A local average in the Ising model with couplings of both signs in a field on the square–octagon lattice with two types of bond

The infinite square–octagon lattice has sites A, B, C and D in each cell (x,y). With a bare letter meaning cell 0, the bonds of type 1 are the translates of A–B, A–C, B–D and C–D; those of type 2 are the translates of A–D(0,−1) and B–C(−1,0). Each site has a spin + or −, and δᵢⱼ is 1 for equal spins and 0 otherwise, while uᵢ is 1 for + and 0 for −. The Boltzmann weight has a factor 6^δᵢⱼ for each bond of type 1, (3/5)^δᵢⱼ for each bond of type 2 and (3/2)^uᵢ for each site. Up to a shift of the energy's zero, that is H = −ΣJσᵢσⱼ − hΣσᵢ with βJ₁ = 0.896, βJ₂ = −0.255 and βh = 0.203. Bound ⟨uᵢ⟩ on site B, averaged over the lattice's symmetries, in any periodic Gibbs state.

Bounds are rounded outwards (lower ones down, upper ones up), and the gaps between them come from the printed numbers.

Averaging over lattice symmetries keeps a state Gibbs. In a Gibbs state any finite set of free sites has Boltzmann probabilities given its boundary (the Dobrushin–Lanford–Ruelle equations), but the boundary's distribution is unknown. So any quantity's average lies between its least and greatest conditional mean, and terms that average to zero by symmetry may be added to it first. The tables give these conditional means, with one boundary state for each distinct row of means, and in each ⟨X⟩ is the wanted average.

Let site 0 = A be free, with the boundary 1 = B, 2 = C, 3 = D(0,−1). Take X = u₀, Y = (u₁ + u₂)/2 and V = u₃. By symmetry ⟨X⟩ = ⟨Y⟩ and ⟨Y⟩ = ⟨V⟩.
boundary | odds +:− | X | Y | V | X + (27/4)(X − Y) − (7/17)(Y − V) | X + (8/3)(X − Y) − (4/5)(Y − V)
+++ | 162:5 | 162/167 | 1 | 1 | 0.768 | 446/501
++− | 90:1 | 90/91 | 1 | 0 | 0.503 | 0.160
+−+ | 9:10 | 9/19 | 1/2 | 1 | 1297/2584 | 0.804
+−− | 5:2 | 5/7 | 1/2 | 0 | 1.955 | 0.886
−−+ | 1:40 | 1/41 | 0 | 1 | 0.601 | 0.889
−−− | 5:72 | 5/77 | 0 | 0 | 0.503 | 0.238
X + (27/4)(X − Y) − (7/17)(Y − V) is least at +−+, so ⟨X⟩ ≥ 1297/2584. X + (8/3)(X − Y) − (4/5)(Y − V) is greatest at +++, so ⟨X⟩ ≤ 446/501.

Let sites 0 = D(0,−1) and 1 = A be free, with the boundary 2 = B(0,−1), 3 = C(0,−1), 4 = B, 5 = C. Take X = (u₀ + u₁)/2 and Y = (u₂ + u₃ + u₄ + u₅)/4. By symmetry ⟨X⟩ = ⟨Y⟩.
boundary | odds ++:+−:−+:−− | X | Y | X + 8(X − Y) | X + (11/3)(X − Y)
++++ | 2916:90:90:1 | 3006/3097 | 1 | 0.736 | 8017/9291
+++− | 162:180:5:2 | 509/698 | 3/4 | 0.563 | 0.653
++−− | 162:6480:5:72 | 0.5066974 | 1/2 | 0.56028 | 0.531
+−+− | 9:10:10:4 | 19/33 | 1/2 | 1.182 | 0.854
+−−− | 9:360:10:144 | 194/523 | 1/4 | 1.338 | 0.814
−−−− | 1:40:40:576 | 41/657 | 0 | 0.562 | 0.291
X + 8(X − Y) is least at ++−−, so ⟨X⟩ ≥ 0.5602. X + (11/3)(X − Y) is greatest at ++++, so ⟨X⟩ ≤ 8017/9291.

Let sites 0 = A, 1 = B and 2 = C be free, with the boundary 3 = D(0,−1), 4 = D, 5 = C(−1,0), 6 = B(1,0). Take X = u₀, Y = u₄, V = (u₁ + u₂ + u₃ + u₄ + u₅ + u₆)/6 and W = (u₁ + u₂)/2. By symmetry ⟨X⟩ = ⟨Y⟩, ⟨X⟩ = ⟨V⟩ and ⟨W⟩ = ⟨Y⟩.
boundary | X | Y | V | W | X + (33/13)(X − Y) − (13/20)(X − V) + (4/7)(W − Y) | X + (31/9)(X − Y) − (38/37)(X − V) − (7/3)(W − Y)
++++ | 0.88539 | 1 | 0.97106 | 0.91317 | 0.6005 | 0.78121
+++− | 0.9195 | 1 | 0.8162 | 0.9485 | 0.619 | 0.656
++−− | 169/179 | 1 | 0.658 | 0.974 | 0.601 | 0.519
+−++ | 0.0791 | 0 | 0.5200 | 0.0599 | 0.601 | 0.665
+−+− | 0.1317 | 0 | 0.3723 | 0.1170 | 0.689 | 0.559
+−−− | 162/767 | 0 | 0.234 | 155/767 | 0.878 | 0.491
−+++ | 0.9555 | 1 | 0.8160 | 0.9480 | 0.722 | 0.780
−++− | 0.96946 | 1 | 0.65592 | 0.96776 | 0.670 | 0.617
−+−− | 845/863 | 1 | 0.4944 | 0.9833 | 0.602 | 0.448
−−++ | 0.19265 | 0 | 0.37032 | 0.11095 | 0.861 | 0.780
−−+− | 190/641 | 0 | 0.236 | 133/641 | 1.128 | 0.771
−−−− | 90/211 | 0 | 0.114 | 0.342 | 1.502 | 0.777
X + (33/13)(X − Y) − (13/20)(X − V) + (4/7)(W − Y) is least at ++++, so ⟨X⟩ ≥ 0.6005. X + (31/9)(X − Y) − (38/37)(X − V) − (7/3)(W − Y) is greatest at ++++, so ⟨X⟩ ≤ 0.7813.

Using every such identity gives a linear program for the boundary states' probabilities. Each row below adds one set of free sites, which replaces any that it contains. Gaps are relative to |⟨uᵢ⟩ − 1/2|, the distance from random states, which is 0.164 at the last row's midpoint.
region added | unknowns | ⟨uᵢ⟩ ≥ | ⟨uᵢ⟩ ≤ | gap | time
each single site | 6 | 0.502 | 0.890 | 237% | 0.01 s
D(0,−1), A | 7 | 0.560 | 0.861 | 184% | <0.01 s
A, B | 17 | 0.606 | 0.777 | 104% | 0.01 s
A, B, C | 19 | 0.617 | 0.682 | 40% | 0.02 s
B(0,−1), D(0,−1), A | 44 | 0.622 | 0.682 | 37% | 0.04 s
A, B, C, D | 38 | 0.622 | 0.678 | 34% | 0.03 s
A, B, C, D, A(0,1) | 20 | 0.624 | 0.677 | 32% | 0.02 s
D(0,−1), A, B, C, D, A(0,1) | 24 | 0.624 | 0.677 | 32% | 0.02 s
A, B, C, D, A(0,1), B(0,1), C(0,1) | 64 | 0.647 | 0.674 | 16% | 0.1 s
A, B, C, D, A(0,1), B(0,1), C(0,1), D(0,1) | 48 | 0.655 | 0.672 | 10% | 0.09 s

In row 9, the range is [0.085, 0.965] from one region and its own symmetries alone, [0.637, 0.677] with identities between single sites and [0.647, 0.674] with those between pairs. With the weight 6^(δᵢⱼ) changed to w^(δᵢⱼ), row 9 gives [0.629, 0.635] at w = 5/2, [0.643, 0.660] at w = 4, [0.648, 0.683] at w = 10 and [0.648, 0.687] at w = 20.